Boundary terms in a cluster bound for the spinless t–V model on a chain with triangles and three sites per cell at n = 1/6

Spinless fermions move on an infinite one-dimensional lattice with sites A, B and C in each cell. Each cell's bonds, with the far end's cell offset in brackets, are of four types:
  α: A–B
  β: B–C
  γ: A–A(1)
  δ: A–B(1), B–A(1)
Coordination numbers are 5 for A, 4 for B, and 1 for C.

  H = Σ_bonds [−t T_ij + V n_i n_j],

with T_ij = c†_i c_j + h.c. and n_i = c†_i c_i. Here t = 1 and V = 2. There are n = 1/6 fermions per site, or 1/2 per cell, and e is the ground-state energy per site.

Take the cluster A0 B0 A1 B1 C1 A2 B2 C2 A3, with sites numbered 1 to 9 in that order. Sites are named by position, so B1 is site B of cell 1. Which equalities between the means of equivalent operators raise its lower bound on e most, starting from equal weights?

Bounds are rounded outwards (lower ones down, upper ones up). Gaps and percentages come from the printed numbers.

Averaging a ground state over the lattice's symmetries keeps its energy and gives equivalent terms equal means. So if a cluster operator h has the same total coefficient, for each type of term, as one cell of H − μ Σ n_i, then 3e − 0.5μ = ⟨h⟩, which is at least the lowest level λ of h over all sectors of particle number. Each bound has its own best μ, and a cluster's means refer to a mixture of the lowest states of h with the right density. The cluster has the bonds α 12 34 67, β 45 78, γ 13 36 69, δ 14 23 37 46 79. Equal weights give
  h = −(1/3)(T_12 + T_13 + T_34 + T_36 + T_67 + T_69) − 0.5(T_45 + T_78) − 0.4(T_14 + T_23 + T_37 + T_46 + T_79) + (2/3)(n_1 n_2 + n_1 n_3 + n_3 n_4 + n_3 n_6 + n_6 n_7 + n_6 n_9) + (n_4 n_5 + n_7 n_8) + 0.8(n_1 n_4 + n_2 n_3 + n_3 n_7 + n_4 n_6 + n_7 n_9) − μ[0.25(n_1 + n_3 + n_6 + n_9) + (1/3)(n_2 + n_4 + n_7) + 0.5(n_5 + n_8)],
and e ≥ −0.5464 at μ ≈ −1.66. The largest sector has 126 states. Some of the means that should agree are (uncertified)
  T_12 0.386, T_34 0.419, T_67 0.453;
  T_45 0.162, T_78 0.258;
  T_13 0.433, T_36 0.326, T_69 0.392;
  T_14 0.466, T_23 0.294, T_37 0.256, T_46 0.230, T_79 0.526;
  n_1 n_4 0.003, n_2 n_3 0.005, n_3 n_7 0.035, n_4 n_6 0.019, n_7 n_9 0.002;
  n_1 0.285, n_3 0.230, n_6 0.205, n_9 0.257;
  n_2 0.131, n_4 0.209, n_7 0.284;
  n_5 0.034, n_8 0.063.

Upper bounds come from trial states. Uncorrelated sites, filled at random, have energy 5/54. A Hartree–Fock state with about equal densities on equivalent sites gives e ≤ −0.4636. Matrix-product states of bond dimension 16 and 40 give e ≤ −0.4710 and −0.4713. A gap is the distance from a lower bound to −0.4713, relative to the energy 5/54 + 0.4713 ≈ 0.5639 gained over the uncorrelated sites.

If operators F and G are equivalent in the lattice, a multiple of F − G may be added to h, and the best one forces ⟨F⟩ = ⟨G⟩. For the five types of operator whose means disagree most, among simple ones on up to three orbitals, imposing just the most violated relation gives
  T_79 − T_46, with mean 0.296: e ≥ −0.5340;
  T_89 − T_56, with mean 0.197: e ≥ −0.5379;
  T_24 − T_47, with mean 0.188: e ≥ −0.5396;
  n_7 − n_2, with mean 0.153: e ≥ −0.5406;
  n_7 T_14 − n_2 T_46, with mean 0.133: e ≥ −0.5371.
Each step below makes such trials and keeps the best, reoptimizing all coefficients. An arrow is a translation, and ~ another symmetry.
step | F | G | their sites | ⟨F⟩, ⟨G⟩ before | both after | lower bound | its rise as a share of the starting gap
1 | T_79 | T_46 | B2 A3 → B1 A2 | 0.526, 0.230 | 0.374 | −0.5340 | 17%
2 | T_89 | T_38 | C2 A3 ~ A1 C2 | 0.245, 0.052 | 0.179 | −0.5248 | 12%
3 | T_14 | T_23 | A0 B1 ~ B0 A1 | 0.475, 0.218 | 0.341 | −0.5216 | 4.3%
4 | T_49 | T_17 | B1 A3 ~ A0 B2 | 0.120, −0.026 | 0.053 | −0.5183 | 4.4%
5 | n_6 | n_9 | A2 → A3 | 0.262, 0.156 | 0.250 | −0.5161 | 2.9%
6 | T_16 | T_39 | A0 A2 → A1 A3 | 0.132, 0.037 | 0.083 | −0.5144 | 2.3%
7 | T_25 | T_57 | B0 C1 ~ C1 B2 | 0.114, 0.048 | 0.083 | −0.5140 | 0.5%
8 | n_6 T_23 | n_1 T_37 | A2 B0 A1 ~ A0 A1 B2 | 0.093, 0.057 | 0.068 | −0.5130 | 1.3%
9 | T_38 | T_15 | A1 C2 → A0 C1 | 0.153, 0.110 | 0.134 | −0.5125 | 0.7%
10 | T_13 | T_36 | A0 A1 → A1 A2 | 0.398, 0.343 | 0.367 | −0.5119 | 0.8%
11 | T_45 | T_78 | B1 C1 → B2 C2 | 0.206, 0.168 | 0.180 | −0.5116 | 0.4%
12 | T_56 | T_38 | C1 A2 ~ A1 C2 | 0.151, 0.131 | 0.138 | −0.5113 | 0.4%
13 | n_2 T_46 | n_4 T_79 | B0 B1 A2 → B1 B2 A3 | 0.079, 0.058 | 0.066 | −0.5110 | 0.4%
14 | n_4 T_37 | n_2 T_14 | B1 A1 B2 → B0 A0 B1 | 0.016, 0.005 | 0.007 | −0.5107 | 0.4%
15 | n_6 T_17 | n_1 T_26 | A2 A0 B2 ~ A0 B0 A2 | 0.004, −0.008 | −0.003 | −0.5104 | 0.4%

At step 5 the largest mismatch, 0.108 between T_25 and T_57, would have gained 0.0008, against 0.0022 for the one kept. Steps 2, 4, 6, 7, 8, 9, 12, 13, 14 and 15 bring in operators that h did not contain. Rounded to three decimals, the final certificate, at μ = −0.719, adds to h
  0.333(T_79 − T_46) + 0.174(T_89 − T_38) + 0.14(T_14 − T_23) + 0.196(T_49 − T_17) + 0.121(n_6 − n_9) + 0.107(T_16 − T_39) + 0.096(T_25 − T_57) + 0.136(n_6 T_23 − n_1 T_37) + 0.086(T_38 − T_15) + 0.055(T_13 − T_36) + 0.021(T_45 − T_78) + 0.014(T_56 − T_38) + 0.101(n_2 T_46 − n_4 T_79) + 0.242(n_4 T_37 − n_2 T_14) + 0.125(n_6 T_17 − n_1 T_26).
With 0, 1, 2, … fermions the lowest levels are about 0.00, −1.171, −1.172, −1.160, −0.96, 0.16, 1.61, 4.16, 7.88, 12.16. The proved minimum gives e ≥ [−1.1721 − 0.719 × 0.5]/3 ≥ −0.5106. A separate certificate, not shown, has less rounded coefficients, and its own minimum over all particle numbers gives −0.5104.

Optimizing the weights of H's terms imposes 24 relations and gives −0.5127. Whole families add to that:
family | more relations | lower bound | share of that gap closed
+ T_ij | 11 | −0.5082 | 11%
+ n_i n_j | 11 | −0.5105 | 5.3%
+ the families on up to two orbitals together | 22 | −0.5078 | 12%
The single families' largest mismatches at the optimized weights are T_89 0.224 against T_38 0.089; n_3 n_8 0.013 against n_8 n_9 0.001.
The family n_k n_i n_j, with 42 relations, gains next to nothing alone and has no row. The last row took 0.4 s from a warm start, and the 15 chosen relations reach 93% of its gain over their starting point.

The gap 0.0365 of the best bound splits among the terms of H by the difference of their uncertified means:
term | coefficient per site | mean in the bound | in the best trial state | part of the gap
T_ij on α bonds | −1/3 | 0.4341 | 0.4240 | 0.0034
n_i n_j on α bonds | 2/3 | 0.0017 | 0.0011 | −0.0004
T_ij on β bonds | −1/3 | 0.1811 | 0.2029 | −0.0073
n_i n_j on β bonds | 2/3 | 0.0005 | 0.0011 | 0.0004
T_ij on γ bonds | −1/3 | 0.3682 | 0.3316 | 0.0122
n_i n_j on γ bonds | 2/3 | 0.0231 | 0.0198 | −0.0022
T_ij on δ bonds | −2/3 | 0.3268 | 0.2872 | 0.0264
n_i n_j on δ bonds | 4/3 | 0.0158 | 0.0187 | 0.0039
These approximate parts add up to 0.0364.

Result: −0.5078 ≤ e ≤ −0.4713, a gap of 6.5%. The lower bound comes from adding the families on up to two orbitals together, by a separate certificate that is not shown. The best mean-field energy found, −0.4636, is too high by 0.0077 to 0.0442.